Ground-state phase diagram of the Ising model on the centred square lattice

The infinite centred square lattice consists of the integer points (x, y), of type A where x + y is even and B where it is odd, with metric R² = x² + y². Each site has a spin σ = ±1, and H = Σ J σᵢσⱼ, counting each pair once, with couplings labelled by symmetry class.

class | R² | example | pairs per site
1 | 1 | (0,0) to (1,0), A–B | 2
2 | 2 | (0,0) to (1,1), A–A | 1
2′ | 2 | (1,0) to (0,1), B–B | 1
3 | 4 | (0,0) to (2,0), A–A | 1

Bound the ground-state energy per site, E₀, for all real J₁, J₂, J₂′ and J₃.

With spatial averages C = ⟨σᵢσⱼ⟩, the energy per site is E = 2J₁C₁ + J₂C₂ + J₂′C₂′ + J₃C₃. An inequality that holds in every state of a small cluster can be averaged over all the cluster's symmetry images. That makes it a linear constraint on these moments in any configuration, periodic or not. Below, a, b, c, … are the values on a cluster's sites, in order, and brackets give the classes of their pairs.

On the straight row a (0,0), b (1,0), c (2,0) [ab, bc in class 1; ac in 3], ⟨(a−b+c)²⟩ = 3 − 4C₁ + 2C₃ ≥ 1, as the sum is odd, so L₁ = 1 − 2C₁ + C₃ ≥ 0.
On the right triangle a (0,0), b (1,0), c (0,1) [ab, ac in 1; bc in 2′], (b+c−a)² ≥ 1 gives L₂ = 1 − 2C₁ + C₂′ ≥ 0.
On (0,0), (1,0), (1,1) [ab, bc in 1; ac in 2], (a−b+c)² ≥ 1 gives L₃ = 1 − 2C₁ + C₂ ≥ 0.
On (0,0), (2,0), (1,1) [ac, bc in 2; ab in 3], (a+b−c)² ≥ 1 gives L₄ = 1 − 2C₂ + C₃ ≥ 0.
On the sites of L₁, (a+b+c)² ≥ 1 gives L₅ = 1 + 2C₁ + C₃ ≥ 0.
On the sites of L₂, (a+b+c)² ≥ 1 gives L₆ = 1 + 2C₁ + C₂′ ≥ 0.
On the sites of L₃, (a+b+c)² ≥ 1 gives L₇ = 1 + 2C₁ + C₂ ≥ 0.
On the centred square a (1,−1), b (0,0), c (1,0), d (2,0), e (1,1) [ac, bc, cd, ce in 1; ab, ad, be, de in 2; ae, bd in 3], ⟨(a+b−c+d+e)²⟩ = 5 − 8C₁ + 8C₂ + 4C₃ ≥ 1, so L₈ = 1 − 2C₁ + 2C₂ + C₃ ≥ 0.
On the sites of L₈, ⟨(a+b+c+d+e)²⟩ = 5 + 8C₁ + 8C₂ + 4C₃ ≥ 1, so L₉ = 1 + 2C₁ + 2C₂ + C₃ ≥ 0.

These, with the obvious 1 − C₂′ ≥ 0 and 1 − C₃ ≥ 0, enclose a polytope with 11 vertices. As E is linear, its least value at a vertex bounds E₀ from below.

vertex | k with Lₖ = 0 | C₁ | C₂ | C₂′ | C₃ | E
I | 1, 2, 3, 4 | 1 | 1 | 1 | 1 | 2J₁ + J₂ + J₂′ + J₃
II | 4, 5, 6, 7 | −1 | 1 | 1 | 1 | J₂ + J₂′ + J₃ − 2J₁
III | 2, 4, 6 | 0 | 1 | −1 | 1 | J₂ − J₂′ + J₃
IV | 1, 4, 5, 8, 9 | 0 | 0 | 1 | −1 | J₂′ − J₃
V | 3, 7, 8, 9 | 0 | −1 | 1 | 1 | J₂′ + J₃ − J₂
VI | 2, 3, 6, 7, 8, 9 | 0 | −1 | −1 | 1 | J₃ − J₂ − J₂′
VII | 1, 3, 8 | 1/2 | 0 | 1 | 0 | J₁ + J₂′
VIII | 1, 2, 3, 8 | 1/2 | 0 | 0 | 0 | J₁
IX | 1, 2, 4, 5, 6, 8, 9 | 0 | 0 | −1 | −1 | −J₂′ − J₃
X | 5, 7, 9 | −1/2 | 0 | 1 | 0 | J₂′ − J₁
XI | 5, 6, 7, 9 | −1/2 | 0 | 0 | 0 | −J₁

Periodic structures realize these:
I: σ = +1 everywhere.
II: σ = −1 on type A and σ = +1 on type B.
III: σ = −1 only at (1,0), with periods (2,0), (0,2) (4-site √2×√2 cell).
IV: σ = −1 only where x − y ≡ 0 mod 4 (4-site cell).
V: σ = +1 only at (0,0), with periods (2,0), (0,2) (4-site √2×√2 cell).
VI: σ = −1 only where x ≡ 0 mod 2 (4-site √2×√2 cell).
VII: σ = +1 only at (0,0), with periods (2,2), (2,−2) (8-site 2×2 cell).
VIII: σ = −1 only where y ≡ 0, 1 mod 4 (8-site cell).
IX: σ = −1 only at (0,0), (1,0), (1,2), (1,3), with periods (2,2), (2,−2) (8-site 2×2 cell).
X: σ = −1 only at (0,0), (1,1), (1,3), with periods (2,2), (2,−2) (8-site 2×2 cell).
XI: σ = −1 only where 2x + y ≡ 0, 1 mod 4 (8-site cell).

As all 11 are realized, the bound is always exact. A realized vertex is a ground state wherever no adjacent vertex (in brackets) is lower, for example:
IX: 2J₁ + J₂ + 2J₂′ + 2J₃ ≥ 0 (I), J₂ + 2J₂′ + 2J₃ ≥ 2J₁ (II), J₂ + 2J₃ ≥ 0 (III), J₂′ ≥ 0 (IV), 2J₃ ≥ J₂ (VI), J₁ + J₂′ + J₃ ≥ 0 (VIII), J₂′ + J₃ ≥ J₁ (XI).
X: J₂ + J₃ ≥ J₁ (II), J₁ ≥ J₃ (IV), J₁ + J₃ ≥ J₂ (V), J₂′ ≤ 0 (XI).
XI: J₂ + J₂′ + J₃ ≥ J₁ (II), J₁ + J₃ ≥ J₂ + J₂′ (VI), J₁ ≥ J₂′ + J₃ (IX), J₂′ ≥ 0 (X).

The last table starts from the box in which each moment has its own range, and admits the Lₖ by cluster size. It counts the region's vertices and those that a structure realizes. The searches whose results were kept took 0.3 s.

inequalities | vertices | realized | relative volume
none | 16 | 2 | 6.62
up to 3 sites | 9 | 7 | 1.24
up to 5 sites | 11 | 11 | 1.00